Classical Heisenberg spins on the body-centred tetragonal lattice, with J₁, J₂, J₃ and J₅

The infinite body-centred tetragonal lattice consists of the integer points (x, y, z) with all three coordinates even or all odd, with metric R² = x² + y² + 3z². Each site has a classical unit vector S in three dimensions, and H = Σ J Sᵢ·Sⱼ, counting each pair once, with couplings labelled by symmetry class.

class | R² | example | pairs per site
1 | 4 | (0,0,0) to (2,0,0) | 2
2 | 5 | (0,0,0) to (1,1,1) | 4
3 | 8 | (0,0,0) to (2,2,0) | 2
5 | 13 | (0,0,0) to (3,1,1) | 8

Bound the ground-state energy per site, E₀, for (J₁, J₂, J₃, J₅) = (12, 5, 7, 1), (20, 7, 3, 3), (−6, 2, −1, −1) and (6, 4, 1, 1).

Decimal bounds are rounded outwards (lower ones down, upper ones up). The field that saturates the spins is rounded up, and gaps come from the printed bounds.

The Luttinger–Tisza method relaxes |S| = 1 on every site to ⟨|S|²⟩ = 1 on average. The energy is then a quadratic form in Fourier modes, so E₀ ≥ min λ(k), where λ is Λ = ½ Σ J e^(ik·r), summed over the separations r. Here k·r = ux + vy + wz.
Λ = J₁(cos 2u + cos 2v) + 4J₂ cos u cos v cos w + 2J₃ cos 2u cos 2v + 4J₅(cos 3u cos v cos w + cos u cos 3v cos w)

Symmetric points of the zone give:
k₁ = (0°, 0°, 0°): 2J₁ + 4J₂ + 2J₃ + 8J₅
k₂ = (90°, 90°, 0°): 2J₃ − 2J₁
k₃ = (90°, 0°, 90°): −2J₃
k₄ = (0°, 0°, 180°): 2J₁ − 4J₂ + 2J₃ − 8J₅
k₅ = (90°, 90°, 90°): 2J₃ − 2J₁

For (12, 5, 7, 1), in terms of each class's mean C = ⟨Sᵢ·Sⱼ⟩, the energy per site is E = 24C₁ + 20C₂ + 14C₃ + 8C₅ ≥ −66. A squared sum of the spins a, b, c, … of a cluster is never negative, and averaging it over the cluster's symmetry images constrains these means. Brackets give the classes of its pairs. Elaborate squares can do better than simple ones, but are listed only where they match the best bound from λ.
On the square a (0,0,0), b (2,0,0), c (0,2,0), d (2,2,0) [ab, ac, bd, cd in class 1; ad, bc in 3], ⟨|a + b + c + d|²⟩ = 4 + 8C₁ + 4C₃, so L₁ = 1 + 2C₁ + C₃ ≥ 0.
On the 5-site cluster a (0,0,0), b (2,0,0), c (0,2,0), d (2,2,0), e (1,1,1) [ab, ac, bd, cd in 1; ae, be, ce, de in 2; ad, bc in 3], L₂ = ⟨|a + b + c + d + e|²⟩ = 5 + 8C₁ + 8C₂ + 4C₃ ≥ 0.
On a (0,0,0), b (2,0,0), c (0,2,0), d (2,2,0), e (1,−1,1), f (−1,1,1) [ab, ac, bd, cd in 1; ae, af, be, cf in 2; ad, bc, ef in 3; bf, ce, de, df in 5], ⟨|a + b + c + d + e + f|²⟩ = 6 + 8C₁ + 8C₂ + 6C₃ + 8C₅, so L₃ = 3 + 4C₁ + 4C₂ + 3C₃ + 4C₅ ≥ 0. So E + 31/2 = 2L₁ + (3/2)L₂ + 2L₃ ≥ 0.
In floating point, λ = 66, −10, −14, 10, −10 at the symmetric points. A numerical search suggests the line k = (q, 0, 0). Along it, with t = cos q, λ = 16t³ + 52t² + 12t − 14, which is least at t = −0.1223. The least found is −14.7191, at k = (97°, 0°, 0°). A grid of N steps along each reciprocal period misses at most B(2π/N)²/8, where B sums bounds on Λ's second derivatives in those phases. With B = 124, the grids N = 8, 64, 8192 (refined only where needed, in interval arithmetic) have the least λ = −14, −14.6917, −14.71909, and so prove E₀ ≥ −23.6, −14.85, −14.7191, in 0.3 s.
Coplanar spins at azimuth k·r on the site at r, with k = (97°, 0°, 0°), all at polar angle 90° (as whenever none is given), have C = (0.0149, −0.1219, −0.9703, 0.1182) and E ≤ −14.7190. So −14.7191 ≤ E₀ ≤ −14.7190. Relative to the size of the upper bound, the gaps were 348% (bonds), 5.3% (squares) and 0.00068% (Luttinger–Tisza, all from the grid and rounding). The lower bound used only ⟨|S|²⟩ = 1, so it holds for every mode. The uniform mode has eigenvalue 66, so at magnetization M, E ≥ −14.7191 + 80.7191M², and a field h ≥ 161.44, which adds −hM, saturates the spins.

For (20, 7, 3, 3), E = 40C₁ + 28C₂ + 6C₃ + 24C₅ ≥ −98.
On the tetrahedron a (0,0,0), b (2,0,0), c (1,−1,1), d (1,1,1) [ab, cd in 1; ac, ad, bc, bd in 2], ⟨|a + b + c + d|²⟩ = 4 + 4C₁ + 8C₂, so L₄ = 1 + C₁ + 2C₂ ≥ 0.
On the tetrahedron a (0,0,0), b (0,2,0), c (1,1,1), d (3,1,1) [ab, cd in 1; ac, bc in 2; ad, bd in 5], ⟨|a + b + c + d|²⟩ = 4 + 4C₁ + 4C₂ + 4C₅, so L₅ = 1 + C₁ + C₂ + C₅ ≥ 0. So E + 34 = 6L₁ + 2L₄ + 24L₅ + 2(1 + C₁) ≥ 0.
Here λ = 98, −34, −6, −6, −34 at the symmetric points. The least found is −34, at k₂ and k₅.
Collinear spins with k = (90°, 90°, 0°) have C = (−1, 0, 1, 0) and E = −34. So E₀ = −34. The gaps were 188% (bonds) and 0 (squares).

For (−6, 2, −1, −1), E = −12C₁ + 8C₂ − 2C₃ − 8C₅ ≥ −30.
On the sites of L₁, ⟨|b + c − a − d|²⟩ = 4 − 8C₁ + 4C₃, so L₆ = 1 − 2C₁ + C₃ ≥ 0.
On the rectangle a (2,0,0), b (0,2,0), c (1,−1,1), d (−1,1,1) [ac, bd in 2; ab, cd in 3; ad, bc in 5], ⟨|a − b + c − d|²⟩ = 4 + 4C₂ − 4C₃ − 4C₅, so L₇ = 1 + C₂ − C₃ − C₅ ≥ 0. So E + 14 = 6L₆ + 8L₇ ≥ 0.
Here λ = −14, 10, 2, −14, 10 at the symmetric points. The least found is −14, at k₁ and k₄.
Collinear spins with k = (0°, 0°, 0°) have C = (1, 1, 1, 1) and E = −14. So E₀ = −14. The gaps were 114% (bonds) and 0 (squares).

For (6, 4, 1, 1), E = 12C₁ + 16C₂ + 2C₃ + 8C₅ ≥ −38.
On a (0,0,0), b (2,0,0), c (0,2,0), d (1,1,1), e (3,1,1), f (1,3,1) [ab, ac, de, df in 1; ad, bd, be, cd, cf in 2; bc, ef in 3; ae, af, bf, ce in 5], ⟨|2a + b + c + 2d + e + f|²⟩ = 12 + 16C₁ + 20C₂ + 4C₃ + 12C₅, so L₈ = 3 + 4C₁ + 5C₂ + C₃ + 3C₅ ≥ 0. So E + 10 = 2L₄ + 2L₅ + 2L₈ ≥ 0.
Here λ = 38, −10, −2, −10, −10 at the symmetric points. The least found is −10, at k₂, k₄ and k₅.
Collinear spins with k = (0°, 180°, 0°) have C = (1, −1, 1, −1) and E = −10. So E₀ = −10. The gaps were 280% (bonds) and 0 (squares).